A spin-2 Bose gas with collision energies 0, 5, 9: bounds for all particle numbers

N bosons of spin f = 2 share one spatial mode, so each has 5 states. With n_F the number of pairs of total spin F = 0, 2, 4,
H = 5 n₂ + 9 n₄.
Bound the ground-state energy E_N for every N, and the energy per pair e = lim 2E_N/N².

After allowing for any numerical error, bounds are rounded outwards (lower ones down, upper ones up).

The energy per pair is linear in the fractions x_F of pairs with each F, and any condensate bounds it from above. In one Zeeman state the x_F are squared Clebsch–Gordan coefficients, and the energies are about 9 for |2⟩, 7.286 for |1⟩ and 6.057 for |0⟩. The lowest has x = (1/5, 2/7, 18/35) and the energy 212/35. Among all superpositions of two Zeeman states, the following have the two lowest interior minima. The state √p |2⟩ + √(1 − p) |−2⟩ has 9 p² + 9 (1 − p)² + (218/35) p(1 − p), which is 212/35 ≤ 6.058 at p = 1/2. The state √p |2⟩ + √(1 − p) |−1⟩ has 9 p² + (51/7) (1 − p)² + (78/7) p(1 − p), which is 47/7 ≤ 6.715 at p = 1/3. A search over all 5 amplitudes finds nothing below the best of these, so e ≤ 6.058, with x ≈ (0.200, 0.286, 0.514).

For k = 1, …, 4, the rank-k multipole's square, N + 2 Σ R_k(F) n_F with the 6j symbol R_k(F) = 5{2 2 F; 2 2 k}, isn't negative. So G_k = Σ R_k(F) x_F ≥ −1/(N − 1), which tends to 0. Minimizing over the x_F under such conditions bounds e from below. Start from e ≥ 0 at x₀ = 1, and each time impose the violated one that gains most.
1. G₁ = (−6 x₀ − 3 x₂ + 4 x₄)/6 is −1 there. Imposing G₁ ≥ 0 gives e ≥ 5.400, at x₀ = 2/5 and x₄ = 3/5. In its place, G₃ (which was −1.0) would give 3.181.
2. G₃ = (−14 x₀ + 8 x₂ + x₄)/14 is −5/14 there. Imposing G₃ ≥ 0 gives e ≥ 6.057, at x₀ = 1/5, x₂ = 2/7 and x₄ = 18/35.
All 4 now hold. As Σ x_F = 1,
5 x₂ + 9 x₄ = 212/35 + (738/175) G₁ + (46/25) G₃,
so for every N, (212/35) N(N − 1) − (212/35) N ≤ 2E_N ≤ (212/35) N(N − 1).

The two sides meet: e = 212/35, against a mean of 106/15 over all pair states. So the condensate |0⟩ is a global minimum, and any other also has G₁ = G₃ = 0. Unrounded, the best condensate has G₁ = 0, G₂ ≈ 0.29, G₃ = 0, G₄ ≈ 0.29.

At finite N, the bounds on E_N are:
N | ≥ (same certificate) | ≥ (linear program at this N) | ≤ (diagonalization) | ≤ (condensate)
9 | 190.8 | 190.8 | 193.9 | 218.1
12 | 363.4 | 363.4 | 363.5 | 399.8
16 | 678.4 | 678.4 | 678.5 | 726.9
24 | 1599.0 | 1599.0 | 1599.1 | 1671.8
40 | 4603.4 | 4603.4 | 4603.5 | 4724.6